Moment hierarchy for the transverse-field Ising antiferromagnet on the square-kagome lattice with centred squares, J = (1, 1, 1), h = 0.5

Spins 1/2 with Pauli matrices X, Y, Z sit on the infinite square-kagome lattice with centred squares. Its 2D cell has seven sites (A1 to A4, B1, B2, C), and B1(0,−1) is B1 shifted by (0,−1) cells. Each cell's 16 bonds form three symmetry classes:
class 1, J₁ = 1: A1–B1, A1–B2, A2–B1(0,−1), A2–B2(1,0), A3–B1(0,−1), A3–B2, A4–B1, A4–B2(1,0) (making a connected net)
class 2, J₂ = 1: A1–A3, A1–A4, A2–A3, A2–A4 (making squares)
class 3, J₃ = 1: A1–C, A2–C, A3–C, A4–C (spokes, making four-arm stars)
H = Σ J ZᵢZⱼ − h Σ Xᵢ counts each bond once, with h = 0.5. Bound the ground-state energy per site, e.

Bounds and proved ranges are rounded outwards (lower ends down, upper ends up). Gaps and percentages come from the printed numbers.

Let z₁, z₂, z₃ be the means of ⟨ZZ⟩ over each class and x(A), x(B), x(C) those of ⟨X⟩ over each letter's sites. Then e = (8/7)z₁ + (4/7)z₂ + (4/7)z₃ − (2/7)x(A) − (1/7)x(B) − (1/14)x(C). Squares give a first bound. Products are symmetrized, so that anticommuting strings cancel, and a string outside H is bounded by ±1.
Call A1 site 0 and B1, B2, A3, A4, C sites 1 to 5, with T₁ = Z₀Z₁+Z₀Z₂, T₂ = Z₀Z₃+Z₀Z₄, T₃ = Z₀Z₅ and T₄ = X₀. For V = −2.1 − 0.4 T₁ − 0.6 T₂ − 0.7 T₃ + T₄,
  0 ≤ V² = 4.41 + 1.68 T₁ + 2.52 T₂ + 2.94 T₃ − 4.2 T₄ + 0.16 T₁² + 0.48 T₁T₂ + 0.56 T₁T₃ − 0.8 T₁T₄ + 0.36 T₂² + 0.84 T₂T₃ − 1.2 T₂T₄ + 0.49 T₃² − 1.4 T₃T₄ + T₄².
On average T₁ = 2z₁, T₂ = 2z₂, T₃ = z₃, T₄ = x(A), T₁² ≤ 4, T₁T₂ ≤ 2 + 2z₁, T₁T₃ ≤ 2, T₁T₄ = 0, T₂² ≤ 4, T₂T₃ = 2z₃, T₂T₄ = 0, T₃² = 1, T₃T₄ = 0 and T₄² = 1, so 4.32 z₁ + 5.04 z₂ + 4.62 z₃ − 4.2 x(A) ≥ −10.06.
Call B1 site 0 and A1, A4, A2(0,1), A3(0,1) sites 1 to 4, with T₁ = Z₀Z₁+Z₀Z₂+Z₀Z₃+Z₀Z₄ and T₂ = X₀. For V = 3.2 + T₁ − 0.7 T₂,
  0 ≤ V² = 10.24 + 6.4 T₁ − 4.48 T₂ + T₁² − 1.4 T₁T₂ + 0.49 T₂².
On average T₁ = 4z₁, T₂ = x(B), T₁² ≤ 12 + 4z₂, T₁T₂ = 0 and T₂² = 1, so 25.6 z₁ + 4z₂ − 4.48 x(B) ≥ −22.73.
Call C site 0 and A1, A2, A3, A4 sites 1 to 4, with T₁ = Z₀Z₁+Z₀Z₂+Z₀Z₃+Z₀Z₄ and T₂ = X₀. For V = −2 − 0.9 T₁ + T₂,
  0 ≤ V² = 4 + 3.6 T₁ − 4T₂ + 0.81 T₁² − 1.8 T₁T₂ + T₂².
On average T₁ = 4z₃, T₂ = x(C), T₁² ≤ 8 + 8z₂, T₁T₂ = 0 and T₂² = 1, so 6.48 z₂ + 14.4 z₃ − 4x(C) ≥ −11.48.
Multiplying by 0.06511, 0.03189 and 1/56 and adding gives e ≥ −1.58487 + R, with the remainder R = 0.0452 z₁ − 0.0000002 z₂ + 0.01348 z₃ − 0.01226 x(A) + 0.00002 x(B) (rounded away from zero). Since z₁ ≥ −1, z₂ ≤ 1, z₃ ≥ −1, x(A) ≤ 1 and x(B) ≥ −1, R ≥ −0.07097. So e ≥ −1.6559.

Any state bounds e from above. These repeat a unit along the given cell vectors, perhaps with commuting or disjoint gates on top, so that interval arithmetic can evaluate them on the infinite lattice.
optimized unit | repeated by | e ≤
seven unentangled spins | (1,0) (0,1) | −1.2200
seven spins with 16 commuting gates exp(−iθSᶻSᶻ), one a bond, in local axes | (1,0) (0,1) | −1.2228
one 14-site cluster | (1,1) (1,−1) | −1.2227
one 14-site cluster joined by three 4-site gates | (1,0) (0,2) | −1.2229

The matrix ⟨P†Q⟩ over any list of operators is positive semidefinite in every state. A ground state averaged over symmetries keeps its energy, so entries can be equated under translations and 8 point operations, and many vanish or coincide by spin symmetries and time reversal. Optimizing over the remaining entries, or moments, is a semidefinite program, whose dual certificate is verified in interval arithmetic. Lists are centred on A1, B1 and C, with 1 included, and reach is the sum of an operator's sites' distances from the centre, in bonds. For example, with A1, B1, A3, C as sites 0 to 3, the matrix's real part includes
P \ Q | Z₀ | Z₁ | Z₂ | Z₃ | iY₀
Z₀ | 1 | z₁ | z₂ | z₃ | x(A)
Z₁ | z₁ | 1 | ⟨Z₁Z₂⟩ | ⟨Z₁Z₃⟩ | 0
Z₂ | z₂ | ⟨Z₁Z₂⟩ | 1 | z₃ | 0
Z₃ | z₃ | ⟨Z₁Z₃⟩ | z₃ | 1 | 0
iY₀ | x(A) | 0 | 0 | 0 | 1

rung | operators added (how many at each centre) | moments | e ≥ | relative gap to −1.2229 | seconds
1 | X, Y, Z to reach 1 (18+15+15); H's own bond strings to reach 1 (5+4+4) | 43 | −1.2998 | 6.3% | <0.1
2 | X, Y, Z to reach 2 (39+45+27); H's own bond strings to reach 2 (9+6+8) | 134 | −1.2501 | 2.2% | <0.1
3 | other Pauli strings on bonds to reach 2 (72+48+64) | 471 | −1.2246 | 0.14% | 0.2
4 | products of spins two steps apart to reach 2 (117+126+54) | 1295 | −1.2235 | 0.049% | 0.9
5 | H's own bond strings to reach 4 (22+28+16); other Pauli strings on bonds to reach 3 (144+144+128); three-spin products to reach 2 (270+162+162) | 4247 | −1.2231 | 0.016% | 24
Three-spin products live on connected triples.

Starting from rung 4's −1.2235, each group of operators is either dropped or extended by one shell, and the extensions' gains were used to choose rung 5:
operators | e ≥ if dropped | next reach (how many) | moments | e ≥ if extended
X, Y, Z | −1.2238 | 3 (81+75+51) | 2017 | −1.2235
H's own bond strings | −1.2683 | 3 (18+18+16) | 1450 | −1.2234
other Pauli strings on bonds | −1.2250 | 3 (144+144+128) | 2363 | −1.2233
products of spins two steps apart | −1.2246 | 3 (225+198+126) | 2349 | −1.2233
three-spin products | absent | 2 (270+162+162) | 1491 | −1.2233

Rung 5 raises the −1.6559 worked out above to −1.2231, with a separate certificate that isn't printed. So −1.2231 ≤ e ≤ −1.2229. Diagonalizing 14 sites with periods (1,1) (1,−1) gives an uncertified −1.2230. Minimizing and maximizing a mean under rung 4 and e ≤ −1.2229 bounds it too.
symmetry-averaged mean | rung 5, uncertified | best trial state | proved range
z₁ | −0.892 | −0.893 | −0.909 to −0.871
z₂ | 0.805 | 0.807 | 0.765 to 0.836
z₃ | −0.892 | −0.893 | not run
x(A) | 0.427 | 0.426 | not run
x(B) | 0.148 | 0.146 | not run
x(C) | 0.147 | 0.146 | 0.102 to 0.199
ZZ on A1–A2 (2 steps) | 0.813 | not run | 0.777 to 0.843
ZZ on A1–B1(0,−1) (2 steps) | −0.890 | not run | −0.908 to −0.866
ZZ on A1–C(−1,0) (3 steps) | −0.891 | not run | −0.909 to −0.866
ZZ on A1–B1(−1,0) (3 steps) | −0.890 | not run | not run
ZZ on A1–A2(−1,1) (4 steps) | 0.811 | not run | not run

At other values of h, rung 4 and a state with commuting gates, its repeating unit and angles chosen afresh for each row, give these bounds, beside some of the rung's uncertified means:
h | e ≥ | e ≤ | relative gap | x(A) | x(B) | x(C) | ZZ on A1–A2
0.1 | −1.1463 | −1.1462 | 0.0087% | 0.10 | 0.03 | 0.03 | 0.99
0.3 | −1.1728 | −1.1726 | 0.017% | 0.28 | 0.08 | 0.08 | 0.92
0.7 | −1.2964 | −1.2936 | 0.22% | 0.55 | 0.25 | 0.24 | 0.69
0.9 | −1.3903 | −1.3829 | 0.54% | 0.64 | 0.36 | 0.35 | 0.57
1.3 | −1.6396 | −1.6145 | 1.6% | 0.79 | 0.64 | 0.62 | 0.33